Casimir inequalities for a spin-(3/2, 1, 1) Heisenberg strip with three sites and one square per cell

Each cell n ∈ ℤ has spins aₙ, bₙ and cₙ of lengths 3/2, 1 and 1 (ħ = 1), and

H = Σₙ [2 (aₙ·bₙ + cₙ·aₙ₊₁) + aₙ·aₙ₊₁ + bₙ·cₙ].

Bound the ground-state energy per cell, e, in exact rationals by adding angular momenta.

Bounds and percentage ranges are rounded outwards (lower ends down, upper ends up), but a fraction's decimal after ≈ is rounded to the nearest. The gap and percentages come from the printed bounds.

Averaged over n, let x = ⟨aₙ·bₙ + cₙ·aₙ₊₁⟩/2, y = ⟨aₙ·aₙ₊₁⟩ and z = ⟨bₙ·cₙ⟩, so that e = 4x + y + z. A block here is two groups of spins, with one coupling inside each and one between them. The pairs in a group of total length A add up to [A(A + 1) − Σs(s + 1)]/2, and groups of lengths A ≥ B have a scalar product in [−B(A + 1), AB]. A block's lowest level, averaged over its images under the lattice's symmetries, is a linear inequality on the means, and a linear program combines these.

Single bonds give x ≥ −5/2, y ≥ −15/4 and z ≥ −2, so e ≥ −10 − 15/4 − 2 = −63/4 = −15.75.

Blocks of three spins:
- a₂·(c₁ + b₂) ≥ −3/2×(2 + 1), so x ≥ −9/4 (the last optimum had −5/2).
- b₁·(a₁ + c₁) ≥ −1×(5/2 + 1), so x + z ≥ −7/2 (was −9/2).
- a₂·(a₁ + a₃) ≥ −3/2×(3 + 1), so y ≥ −3 (was −15/4).
Then e = 3x + (x + z) + y ≥ −27/4 − 7/2 − 3 = −53/4 = −13.25. An optimal point is x = −9/4, y = −3, z = −5/4.

Blocks of four spins:
- a₂·(a₁ + c₁ + b₂) ≥ −3/2×(7/2 + 1), so 2x + y ≥ −27/4 (was −15/2).
Then e = x + (2x + y) + (x + z) ≥ −9/4 − 27/4 − 7/2 = −25/2 = −12.5. An optimal point is x = −9/4, y = −9/4, z = −5/4. Such blocks of five or six gain nothing in x, y and z alone.

All two-group blocks of up to six among seven consecutive spins (ordered a₁, b₁, c₁, a₂, …), with 12 unknowns, stay at −25/2.

From above, take products of blocks in which two groups at full length are coupled to their least total spin. The projection theorem gives the moments, and a bond between blocks has their product. Periods of 1, 2 and 3 cells were searched.
- Single spins, repeated every two cells: point a₁, c₁, b₂ up and b₁, a₂, c₂ down. Then x = −3/2, y = −9/4 and z = −1, so e ≤ −37/4 = −9.25.
- Pairs: nothing lower was found.
- Up to five spins, repeated every two cells: couple c₁ + b₂ + a₃ (spin 7/2) with a₂ + c₂ (spin 5/2) to total spin 1, pointing up, so that, for example, ⟨c₁·c₂⟩ = −9/7, ⟨a₂·a₃⟩ = −81/28, ⟨c₁·a₂⟩ = −27/14, ⟨cᶻ₁⟩ = 9/14, ⟨aᶻ₃⟩ = 27/28, ⟨aᶻ₂⟩ = −3/4 and ⟨cᶻ₂⟩ = −1/2; point b₁ down. Then x = (−27/28 − 3×27/14)/4 = −27/16, y = (−81/112 − 81/28)/2 = −405/224 and z = (−9/14 − 9/7)/2 = −27/28, so e ≤ −2133/224 ≈ −9.5223.

Numerically, locally translation-invariant density matrices on 7 spins certify e ≥ −11.635 (2 s for the best cluster tried), and a matrix-product state of bond dimension 32 certifies e ≤ −11.323 (1 s). The gap between the rational bounds −25/2 and −2133/224 is 2.98, about 26% of |e| ≈ 11.323. By the numerical bounds, the rational lower bound's own error is 29 to 40% of that gap.

The matrix-product state has x = −2.021, y = −2.048 and z = −1.191 (uncertified). Its excess over −25/2, which includes its own error, is the sum of each inequality's slack times its multiplier:

inequality | slack | multiplier | product
x ≥ −9/4 | 0.229 | 1 | 0.229
2x + y ≥ −27/4 | 0.660 | 1 | 0.660
x + z ≥ −7/2 | 0.288 | 1 | 0.288

These products, from the rounded means, add up to 1.177.

With coupling J on the y and z bonds, e = 4x + Jy + Jz. Other blocks then matter too:
- a₂·(a₁ + c₁ + b₂ + a₃) ≥ −3/2×(5 + 1), so x + y ≥ −9/2.

J | optimal x, y, z | e ≥
0 to 2 | −9/4, −9/4, −5/4 | −9 − (7/2)J
2 to 8 | −3/2, −3, −2 | −6 − 5J